The head of the 1 ← 0 band of ²⁴Mg⁷⁸Se

For the ¹Σ⁺ state of ²⁴Mg⁷⁸Se, let ρ = r/(2.286 Å) > 0 be the scaled bond length and z = 1 − 1/ρ. At rotational quantum number J, in cm⁻¹,

H_J = 0.1759(−d²/dρ² + J(J + 1)/ρ²) + V, V = 247500z² − 268000z³ − 466000z⁴ − 119000z⁵ + 13000000z⁶.

The constant B = 0.1759 belongs to the reduced mass 18.34 u. V was fitted to CCSD(T)/def2-TZVPP energies from 2.03 to 2.63 Å (rms error 1 cm⁻¹ about its unrounded minimum) and made to keep a single well outside that range; the rounded numbers define H_J.

Its eigenvalues are E(v, J), v = 0, 1, …. The R branch has lines R(J) = E(1, J + 1) − E(0, J). Find a J at which they stop rising and turn back, and prove it. All claims are about this model, not about experiment.

Bounds, including derived ones, are rounded outwards (lower ones down, upper ones up). Widths come from the rounded bounds, not all of which are printed.

An uncertified grid solution has rotational constants B₀ = 0.1754349 and B₁ = 0.1744984. With m = J + 1 the lines are then near 413.40 + 0.3499333m − 0.0009365m², highest at J ≈ 185.8. The centrifugal term −4Dm³, with D = 0.1759²/247500 = 1.25×10⁻⁷, moves this to 164.0, and the grid's own lines peak at J = 157. A proof needs opposite signs for

R(157) − R(156) = E(1, 158) − E(1, 157) − E(0, 157) + E(0, 156),
R(158) − R(157) = E(1, 159) − E(1, 158) − E(0, 158) + E(0, 157).

Upper bounds alone decide neither. Sharp lower bounds up to v = 1 need a rough one on v = 2. Sturm's theorem gives V ≥ 189000(z + 0.003)² − 8 on z < 1. This Kratzer potential has the exact levels 189000·1.003²·(1 − g/n²) − 8, with g = 189000/0.1759 = 1074474.13 and n = v + ½ + √(g + (J + ½)²). Hence E(2, 156) ≥ 5112.9 (n = 1050.815975), E(2, 157) ≥ 5165.6 (n = 1050.965728), E(2, 158) ≥ 5218.7 (n = 1051.116414) and E(2, 159) ≥ 5272 (n = 1051.268031).

At J = 158, the 2 functions ρ^(1154.7 + k) exp(−1130ρ), k = 0, 1, have Ritz values θ = 4535.991, 4925.342, rounded up. The residuals (H − θᵢ)φᵢ of the Ritz vectors have the Gram matrix

G ≈ [38.74, −3.746; −3.746, 148.7].

The distances to 5218.7 are d = 682.7, 293.4. Lehmann's lower bounds are the eigenvalues of the matrix form of Temple's formula,

θᵢδᵢⱼ − Gᵢⱼ/√(dᵢdⱼ) ≈ [4535.933, 0.008; 0.008, 4924.834],

namely E(0, 158) ≥ 4535.933 and E(1, 158) ≥ 4924.834.

The table's first two rows take their upper bounds from ρ^1154.7 to ρ^1155.7, times exp(−1130ρ), and each later row adds one power at either end. Widths of enclosures are relative to 2B = 0.3518, the spacing of lines near the band's origin. Bounds that are not printed are kept to 7 decimals. Lehmann's times leave out optimizing the Kratzer potential and the exponents.

lower bounds | width of E(0, 158) | width of E(1, 158) | R(157) − R(156) | R(158) − R(157) | time
Kratzer | 6520% | 16800% | [−82, 82] | [−82, 82] | 200 ms
Lehmann, 2 functions | 16% | 144% | [−0.6, 0.6] | [−0.6, 0.6] | 20 ms
Lehmann, 4 functions | 0.052% | 143% | [−0.6, 0.6] | [−0.6, 0.6] | 20 ms
Lehmann, 6 functions | 0.0065% | 0.098% | [0.00128, 0.00204] | [−0.00136, −0.00063] | 30 ms
Lehmann, 8 functions | 2.8×10⁻⁵% | 0.0045% | [0.001640, 0.001670] | [−0.001018, −0.000982] | 30 ms
Lehmann, 10 functions | 2.8×10⁻⁵% | 5.7×10⁻⁵% | [0.0016556, 0.0016562] | [−0.0009993, −0.0009987] | 40 ms

Both signs are first decided with 6 functions. The last row gives

J | E(0, J) | E(1, J + 1) | R(J)
156 | [4429.3714500, 4429.3714501] | [4872.0730569, 4872.0730571] | [442.7016068, 442.7016071]
157 | [4482.5073968, 4482.5073969] | [4925.2106596, 4925.2106598] | [442.7032627, 442.7032630]
158 | [4535.9565685, 4535.9565686] | [4978.6588323, 4978.6588325] | [442.7022637, 442.7022640]

So the R branch of ²⁴Mg⁷⁸Se turns back at J = 157, about 29.3 cm⁻¹ above the band's origin. The rigid estimate 185.8 is 29 lines too late, and the corrected one, 164.0, is 7 lines too late.

Gaps and ratios use the printed bounds unless stated. Intermediate decimals and uncertified values are each rounded from full precision, but the formula for the lines and both estimates of J use the printed constants.